A sum of squares for a compass model in a field on an infinite comb

Each site has a spin ½ with Pauli matrices X, Y, Z, and a string is a product of these. H is the sum of h over all shifts of the site numbers by multiples of 2. Enclose the ground-state energy per cell, e₀, for
  (a) h = −2Z₁Z₂ − 4X₁X₃ − X₁ − X₂
  (b) h = Z₁Z₂ + 3X₁X₃ − X₁ − X₂ − Z₁ − 2Z₂
  (c) h = −Z₁Z₂ + X₁X₃ − 2X₁ − X₂ − 2Z₁ − Z₂

Bounds are rounded outwards (lower ones down, upper ones up). Unless stated otherwise, percentages come from the rounded numbers as printed.

(a) Giving each term its own lowest eigenvalue, e₀ ≥ −8. The aim is to write the energy as a constant plus squares A†A, whose means cannot be negative. H is unchanged by shifts. Average the ground state over them, and write ≃ between operators that then have equal means. In A†A, two strings with real coefficients leave a cross term only if they commute, and a relative factor i reverses that. Take
  A₁ = 10 − 3Z₃Z₄ − 4X₃ − 6X₄ − 3iY₁Z₂ + 3iY₁Z₂X₃
    A₁†A₁ = 179 − 60Z₃Z₄ − 98X₃ − 120X₄ + 18Y₁Z₂Y₃Z₄ + 48X₃X₄ ≃ 179 − 60Z₁Z₂ − 98X₁ − 120X₂ + 18Y₁Z₂Y₃Z₄ + 48X₁X₂
  A₂ = 5 − 5X₁X₃ − Z₃Z₄ − iY₁Z₂X₃
    A₂†A₂ = 52 − 50X₁X₃ − 10Z₃Z₄ − 10Z₁Z₂ − 2Y₁Z₂Y₃Z₄ ≃ 52 − 50X₁X₃ − 20Z₁Z₂ − 2Y₁Z₂Y₃Z₄
Let W = A₁†A₁ + 9A₂†A₂, and compare it with the energy term by term:
operator | coefficient in W | in 120h
Z₁Z₂ | −60 + 9·(−20) = −240 | −240
X₁X₃ | 9·(−50) = −450 | −480
X₁ | −98 | −120
X₂ | −120 | −120
Y₁Z₂Y₃Z₄ | 18 + 9·(−2) = 0 | 0
X₁X₂ | 48 | 0
1 | 179 + 9·52 = 647 | 0
So 120h ≃ W − 647 − 30X₁X₃ − 22X₁ − 48X₁X₂. As ⟨W⟩ ≥ 0 and no string's mean exceeds 1 in size, e₀ ≥ (−647 − 30 − 22 − 48)/120 = −6.225.

For an upper bound, take the state (unnormalized, with Z = 1 on ↑), repeated every two sites:
  5|↑↑⟩ + 4|↑↓⟩ + 4|↓↑⟩ + 5|↓↓⟩ on sites 1 and 2, with ⟨X₁⟩ = ⟨X₂⟩ = 40/41, ⟨Z₁Z₂⟩ = 9/41
A term's mean is the product of its parts' means in the blocks. This gives ⟨h⟩ = −2·(9/41) − 4·(40/41)·(40/41) − 40/41 − 40/41 ≤ −6.1975.

Hence −6.225 ≤ e₀ ≤ −6.1975, a gap of 0.44% of the trial energy's depth below the spectrum's mean (at 0). A ring of 12 sites gives −6.201 (uncertified). Of the unrounded lower bound's slack in that ring, in shares rounded to add up, the squares in turn hold 40%, 3%, and the leftover terms 57%.

(b) Term by term, e₀ ≥ −9. Average as before. Take
  A₁ = 1 + X₁X₃ − X₁ − X₃
    A₁² = 4 + 4X₁X₃ − 4X₁ − 4X₃ ≃ 4 + 4X₁X₃ − 8X₁
  A₂ = 4 − 2X₂ − 3Z₂
    A₂² = 29 − 16X₂ − 24Z₂
  A₃ = 2 + Z₁Z₂ + 2X₁X₃ − Z₁
    A₃² = 10 + 4Z₁Z₂ + 8X₁X₃ − 4Z₁ − 2Z₂
Let W = 2A₁² + A₂² + 4A₃²:
operator | in W | in 16h
Z₁Z₂ | 4·4 = 16 | 16
X₁X₃ | 2·4 + 4·8 = 40 | 48
X₁ | 2·(−8) = −16 | −16
X₂ | −16 | −16
Z₁ | 4·(−4) = −16 | −16
Z₂ | −24 + 4·(−2) = −32 | −32
1 | 2·4 + 29 + 4·10 = 77 | 0
So 16h ≃ W − 77 + 8X₁X₃. Thus e₀ ≥ (−77 − 8)/16 = −85/16 = −5.3125.

For an upper bound, start from the uniform mixture with Z₂ = 1, X₁X₃ = −1, repeated every two sites. With c = cos θ and s = sin θ, U = exp(iθG/2) has U†PU = cP + i·sPG if P anticommutes with G. Apply U, with all its repeats, for
  G = Y₂, c₁ = 15/17, s₁ = −8/17
Only products of the fixed strings have nonzero means in the starting state, so ⟨Z₁Z₂⟩ = ⟨X₁⟩ = ⟨Z₁⟩ = 0, ⟨X₁X₃⟩ = −1, ⟨X₂⟩ = −s₁ = 8/17, ⟨Z₂⟩ = c₁ = 15/17. This gives ⟨h⟩ = 3·(−1) − 8/17 − 2·(15/17) = −89/17 ≤ −5.2352.

Hence −5.3125 ≤ e₀ ≤ −5.2352, a gap of 1.5% of the trial energy's depth below the spectrum's mean (at 0). A ring of 12 sites gives −5.250. The squares hold 2%, 34%, 61%, and the leftover terms 3%.

(c) Term by term, e₀ ≥ −8. Average as before. Take
  A₁ = 6 + 2X₁X₃ − 3X₁ − 5Z₁
    A₁² = 74 + 24X₁X₃ − 36X₁ − 60Z₁ − 12X₃ ≃ 74 + 24X₁X₃ − 48X₁ − 60Z₁
  A₂ = 1 + Z₁ − 2Z₂ + iY₂
    A₂†A₂ = 7 + 2Z₁ − 4Z₂ − 4Z₁Z₂ − 4X₂
Let W = A₁² + 6A₂†A₂:
operator | in W | in 24h
Z₁Z₂ | 6·(−4) = −24 | −24
X₁X₃ | 24 | 24
X₁ | −48 | −48
X₂ | 6·(−4) = −24 | −24
Z₁ | −60 + 6·2 = −48 | −48
Z₂ | 6·(−4) = −24 | −24
1 | 74 + 6·7 = 116 | 0
So 24h ≃ W − 116. As ⟨W⟩ ≥ 0, e₀ ≥ −29/6 ≥ −4.8334.

For an upper bound, take these blocks side by side, repeated every two sites:
  5|↑⟩ + |↓⟩ on site 1, with ⟨X₁⟩ = 5/13, ⟨Z₁⟩ = 12/13
  4|↑⟩ + |↓⟩ on site 2, with ⟨X₂⟩ = 8/17, ⟨Z₂⟩ = 15/17
This gives ⟨h⟩ = −(12/13)·(15/17) + (5/13)·(5/13) − 2·(5/13) − 8/17 − 2·(12/13) − 15/17 ≤ −4.6348.

Hence −4.8334 ≤ e₀ ≤ −4.6348, a gap of 4.3% of the trial energy's depth below the spectrum's mean (at 0). A ring of 12 sites gives −4.696. The squares hold 70%, 30%.